Weighted clusters for the SU(3) Heisenberg model on the simplex-decorated square-octagon lattice, J = (1, 1, 1, 1)

SU(3) spins, each with three colours, sit on the infinite square-octagon lattice with every site replaced by a fully connected group of sites, one for each of its bonds. Its 2D cell has twelve sites (A1 to A4, B1 to B8), and A4(0,−1) is A4 shifted by (0,−1) cells. Each cell's 18 bonds form four symmetry classes:
class 1, J₁ = 1: A1–B1, A1–B3, A2–B2, A2–B4, A3–B6, A3–B8, A4–B5, A4–B7 (making three-site paths)
class 2, J₂ = 1: B1–B3, B2–B4, B5–B7, B6–B8 (making dimers)
class 3, J₃ = 1: B1–B2, B3–B6, B4–B5, B7–B8 (making dimers)
class 4, J₄ = 1: A1–A4(0,−1), A2–A3(1,0) (making dimers)
H = Σ J Pᵢⱼ counts each bond once. Pᵢⱼ swaps two sites' colours. Bound the ground-state energy per site, e.

Bounds are rounded outwards (lower ones down, upper ones up). Unless stated otherwise, gaps and percentages come from the printed numbers.

Let p₁, p₂, p₃, p₄ be the means of ⟨P⟩ over each class. Then e = (2/3)p₁ + (1/3)p₂ + (1/3)p₃ + (1/6)p₄. The contents of Young diagrams with at most three rows show 2p₁ + p₄ ≥ −2 on a three-arm star (A1, B1, B3, A4(0,−1)) and p₁ + p₂ + p₃ ≥ −2 on a three-arm star (B1, A1, B2, B3). Multiplying by 1/6 and 1/3 and summing gives e ≥ −1.0000.

Any state bounds e from above. These repeat a unit along the given cell vectors, perhaps with commuting or disjoint gates on top, so that interval arithmetic can evaluate them on the infinite lattice.
optimized unit | repeated by | e ≤
twelve unentangled spins | (1,0) (0,1) | 10⁻⁶
two 9-site and one 6-site cluster | (1,1) (1,−1) | −0.8672
two 6-site clusters joined by four 3-site gates | (1,0) (0,1) | −0.9000

For Anderson's cluster bound, spread one cell's total couplings, 8 for p₁, 4 for p₂, 4 for p₃ and 2 for p₄, over the matching terms in a cluster, to make an operator W. Averaged over its symmetry copies, ⟨W⟩ = 12e in the ground state, so e ≥ λ/12 for its lowest eigenvalue λ. The weights can be tuned, and other terms added with weights that cancel over equivalent places, since neither changes that average. These are four of 28 clusters tried with tuned weights, each the best trade-off of bound and simplicity in its size range, except III, picked as a weaker contrast:
I, A1 with its three neighbours and two further sites: A1, A4(0,−1), B1, B3, B2, B6
II, B1 with its three neighbours and five further sites: B1, B3, A1, B2, B4, A2, B6, A4(0,−1), B5
III, A1 with two of its three neighbours and six further sites: A1, B1, B3, B2, B6, A2, A3, A2(−1,0), A3(1,0)
IV, B1 with its three neighbours and seven further sites: B1, B3, A1, B2, B4, A2, B6, A4(0,−1), B5(0,−1), B7(0,−1), B5

The table has certified lower bounds on e, with the number of free weights in brackets. The gap is from a row's best bound to the best trial state's energy, relative to 1.4000, that state's depth below the infinite-temperature energy 0.5.
cluster | sites | bonds by class | equal weights | tuned weights | added pair terms | added three-site terms | gap | seconds
I | 6 | 2+1+2+1 | −0.9343 | none free | none free | none free | 2.5% | <0.1
II | 9 | 4+2+3+1 | −0.9762 | −0.9296 (6) | −0.9233 (19) | −0.9221 (56) | 1.6% | 3
III | 9 | 4+1+2+2 | −1.1143 | −1.1113 (1) | −1.1107 (2) | −1.1107 (4) | 15% | 0.5
IV | 11 | 6+3+3+1 | −0.9758 | −0.9245 (9) | −0.9219 (28) | not run | 1.6% | 14
On IV, tuned weights close 68% of the gap from −0.9758 and added pair terms 3.4%. The 6 sites of I beat the 9 of III by 0.1764.

Number the sites of II from 1 to 9. Each row's terms share its weight evenly.
for | terms | equal weight | mean in a ground state of that W | tuned weight
p₁ | 1–3 | 2 | −0.835 | 2.38
p₁ | 2–3 | 2 | −0.552 | 5.25
p₁ | 4–6 | 2 | −0.978 | 0.34
p₁ | 5–6 | 2 | −0.922 | 0.03
p₂ | 1–2 | 2 | −0.897 | 3.48
p₂ | 4–5 | 2 | −0.897 | 0.52
p₃ | 1–4 | 4/3 | 0.091 | 1.76
p₃ | 2–7 | 4/3 | −0.386 | 2.13
p₃ | 5–9 | 4/3 | −0.126 | 0.11
p₄ | 3–8 | 2 | −0.495 | 2
Equal weights let p₁ be −0.978 on 4–6 but −0.552 on the equivalent 2–3. Tuning gives these two terms the weights 0.34 and 5.3, and both means become −0.873 in a mixture of the tuned W's lowest states. For the Young diagrams [5,2,2], [3,3,3], [4,3,2], [4,4,1], [5,3,1], W's lowest levels are −11.1548, −11.1544, −11.1544, −10.7479, −10.7115, and no other sector goes below the least of them. With these rounded weights, interval Cholesky factorization proves W ≥ −11.1548, so e ≥ −0.9296.

That optimum still tells apart operators that the lattice makes equivalent. Added terms equalize the sets (a) and (b) in turn, each the best of up to four tried, using four of the 13 further free weights.
set | added terms | mean just before its turn | weight
(a) | P on 4–8 | 0.185 | 0.13
(a) | P on 7–8 | −0.684 | −0.13
(b) | P on 1–5 | 0.437 | −0.18
(b) | P on 1–7 | 0.450 | 0.21
(b) | P on 2–4 | 0.453 | 0.22
(b) | P on 4–9 | 0.341 | −0.25
The ten earlier weights are now 3.82, 3.63, 0.65, −0.1, 2.36, 1.64, 2.19, 1.5, 0.31, 2. With this rounding, W ≥ −11.0830, so e ≥ −0.9236, a gain of 0.006. With unrounded weights, the two steps bring 84% and 16% of the gain. The table's −0.9233 comes from a separate certificate, with all 19 free weights tuned to seven decimals.

The best lower bound is the table's entry for IV with added pair terms, whose certificate isn't printed. So −0.9219 ≤ e ≤ −0.9000, which is 0.9000 to 0.9219 below the unentangled state's 0.
uncertified mean | optimum of cluster IV | best trial state | difference × coefficient in e
p₁ | −0.8889 | −0.9218 | −0.0219
p₂ | −0.8958 | −0.9544 | −0.0195
p₃ | −0.0592 | 0.0765 | 0.0452
p₄ | −0.0651 | 0.0430 | 0.0180
The last column adds up to 0.0218, which differs from cluster IV's gap of 0.0219 owing to rounding.

Retuning cluster II, without added terms, at other values of J₃ gives these bounds, beside its uncertified means:
J₃ | e ≥ | p₁ | p₂ | p₃ | p₄
0.25 | −0.9502 | −0.95 | −0.99 | 0.21 | −0.02
0.5 | −0.9363 | −0.93 | −0.98 | 0.13 | −0.06
0.75 | −0.9292 | −0.91 | −0.96 | 0.04 | −0.09
1.25 | −0.9392 | −0.84 | −0.85 | −0.17 | −0.15
1.5 | −0.9587 | −0.80 | −0.75 | −0.30 | −0.18
2 | −1.0294 | −0.71 | −0.44 | −0.55 | −0.26
Used as a trial state at another J₃, the original ground state has energy e + ((1/3)p₃)(J₃ − 1), which can't be below that row's bound. Since e ≤ −0.9000, J₃ = 1.5 gives p₃ ≥ (−0.9587 + 0.9000)/(1/6) ≥ −0.353 and J₃ = 0.25 gives p₃ ≤ (−0.9502 + 0.9000)/(−0.25) ≤ 0.201.